Error bounds on the electron repulsion of trans-diazene

trans-Diazene, HNNH, is a chain H–N–N–H with dihedral angle τ (0° is cis), with its middle bond along z, lying in the yz plane when planar. It has N–H = 1.04 Å, N–N = 1.24 Å, ∠HNN = 107° and τ = 180°. Ĥ is the Coulomb Hamiltonian of 10 electrons (6 more are frozen) in 9 orbitals: 2bu² 3ag² 3bu² 1au² 4ag² of Hartree–Fock (RHF) in cc-pVDZ, and the 4 virtual combinations closest to the STO-3G space. Its rounded integrals define a finite-basis problem, not the continuum one. Energies are in mEh, with totals counted from E(RHF) = −110.007 Eh. The Fock levels are 2bu −928 (70% on N), 3ag −660 (73% on N), 3bu −640 (95% on N), 1au −510 (100% on N), 4ag −398 (87% on N), 1bg 214 (100% on N), 4bu 528 (65% on H), 5ag 601 (51% on H) and 5bu 821 (100% on N). Percentages are uncertified weights of orbitals on sets of like atoms and, below, of vectors in excitations i → a of the RHF determinant (only the largest are listed).

ψ is the lowest of 1402 ¹Ag states (in C₂h), and A is the electron repulsion, Σ1/r_ij over pairs of the 10 active electrons (in Eh). Operators are projected on these states. Enclose ⟨A⟩ in ψ from the means E, a and standard deviations σ, Δ of Ĥ, A in trial states φ: configuration interaction with at most a given number of unpaired electrons, the seniority. A sharp floor under the second level may be used. Bounds are rounded outwards. Widths are taken from the printed bounds; other table entries, intermediate steps and diagnostics use unrounded values.

As an exception, ratios quoted in the text come from the printed numbers. Bounds on sin θ are rounded up, and the worst-case cos θ down.

On the ¹Ag states, verified factorizations give A₋ = 17.03 ≤ A ≤ A₊ = 25.66. The determinant's Δ² = 1.42² is 34% 2bu → 4bu, 24% 3ag → 5ag and 16% 4ag → 5ag, and its σ² = 434² is 20% 3ag 1au → 1bg 5bu, 16% 1au² → 1bg² and 6.3% 2bu 3ag → 4bu 5ag. The second ¹Ag level (86% 4ag² → 1bg²), rounded down, is β = 273. A verified Cholesky factorization of Ĥ − β plus a rank-one term proves that only ψ lies below it (this step needs the whole matrix, and is not timed below).

Write ψ = φ cos θ + χ sin θ, with χ ⊥ φ. Any admixture of levels above β adds to the spread of φ's energy, so (Temple, Eckart) tan θ ≤ σ/(β − E), which for seniority 0 is 316.0/(273 + 57.3): at worst, sin θ = 0.6913 and cos θ = 0.7225. If B ⪰ 0 has mean b in φ, Cauchy–Schwarz gives ⟨B⟩ ≥ ⟨ψ|B|φ⟩²/b ≥ (b cos θ − Δ sin θ)²/b for a positive bracket (Weinhold). Here a = 19.895 and Δ = 1.367. For B = A − 17.03 the bracket is 2.865×0.7225 − 1.367×0.6913 = 1.125, so ⟨A⟩ ≥ 17.03 + 1.125²/2.865 ≈ 17.47. For B = 25.66 − A the bracket is 5.765×0.7225 − 1.367×0.6913 = 3.220, so ⟨A⟩ ≤ 25.66 − 3.220²/5.765 ≈ 23.87.

The same steps for each trial state, with the milliseconds taken to find it, give:
φ | dimension | ms | E | σ | a | Δ | sin θ ≤ | lower | upper
RHF | 1 | <0.1 | 0.0 | 434 | 19.972 | 1.42 | 0.847 | 17.07 | 25.08
seniority 0 | 126 | 1 | −57.3 | 316 | 19.895 | 1.37 | 0.692 | 17.47 | 23.87
seniority 2 | 441 | 17 | −65.6 | 299 | 19.868 | 1.35 | 0.663 | 17.56 | 23.61
seniority 4 | 1061 | 190 | −111.8 | 46.5 | 19.780 | 1.25 | 0.121 | 19.45 | 20.16
seniority 6 | 1346 | 390 | −112.3 | 29.2 | 19.776 | 1.25 | 0.0756 | 19.57 | 20.00

Every interval contains the RHF value, 19.972, so the direction of the correlation shift is not decided. The width at seniority 6 is 2.2 times 0.197, the distance from RHF's 19.972 to the uncertified true 19.775.

Diagonalization (uncertified) gives E₀ = −112.54 and ⟨A⟩ = 19.7753, and locates the slack. For some of the trial states, the table compares the bound on sin θ that an exact E₀ would allow with the true value, and then shows what the error χ is made of and how much it changes ⟨A⟩:
φ | E − E₀ | Eckart's √((E − E₀)/(β − E₀)) | true sin θ | χ | unsigned cosine of χ and (A − a)φ | linear term, sin 2θ ⟨χ, Aφ⟩ | ⟨A⟩ − a
seniority 0 | 55 | 0.38 | 0.19 | 92% doubles | 0.26 | −0.13 | −0.12
seniority 2 | 47 | 0.35 | 0.17 | 94% doubles | 0.23 | −0.10 | −0.093
seniority 4 | 0.70 | 0.043 | 0.016 | 64% quadruples | 0.12 | −0.0046 | −0.0044
seniority 6 | 0.25 | 0.026 | 0.0090 | 95% quadruples | 0.036 | −0.00080 | −0.00074

At seniority 2, the bound on sin θ is 3.9 times the truth: it allows for an error only 386 above E₀, while the root-mean-square excitation is 1810. For seniority 2, (A − a)φ is 88% singles and χ mainly doubles, and taking the two as parallel overstates the linear term 4.3-fold.

With seniority 6's sin θ ≤ 0.0756, other observables are bounded too:
observable | range | RHF | a | Δ | lower | upper
electric field gradient at N, Σq(3x² − r²)/r⁵ over all other charges q, about that nucleus, averaged over the 2 such atoms (in a.u.) | [−5.2, 6.7] | 1.05 | 0.95 | 0.901 | 0.77 | 1.12
quadrupole moment Θ_xx, ½Σq(3x² − r²) over all charges q, about the centre of nuclear charge (in ea₀²) | [−9.3, 12] | −0.4 | −0.28 | 2.54 | −0.72 | 0.17

Varying N–N, with new orbitals, seniority 6 gives:
N–N | β − E | σ | sin θ ≤ | range | a | Δ | lower | upper
1.10 Å | 457 | 24.5 | 0.0536 | [17.47, 26.53] | 20.32 | 1.30 | 20.17 | 20.48
1.24 Å | 385 | 29.2 | 0.0756 | [17.03, 25.66] | 19.78 | 1.25 | 19.57 | 20.00
1.40 Å | 331 | 33.7 | 0.102 | [16.6, 24.86] | 19.24 | 1.19 | 18.97 | 19.54
1.50 Å | 307 | 36.1 | 0.117 | [16.35, 24.53] | 18.93 | 1.16 | 18.63 | 19.28

So ⟨A⟩ falls at each step up to 1.40 Å.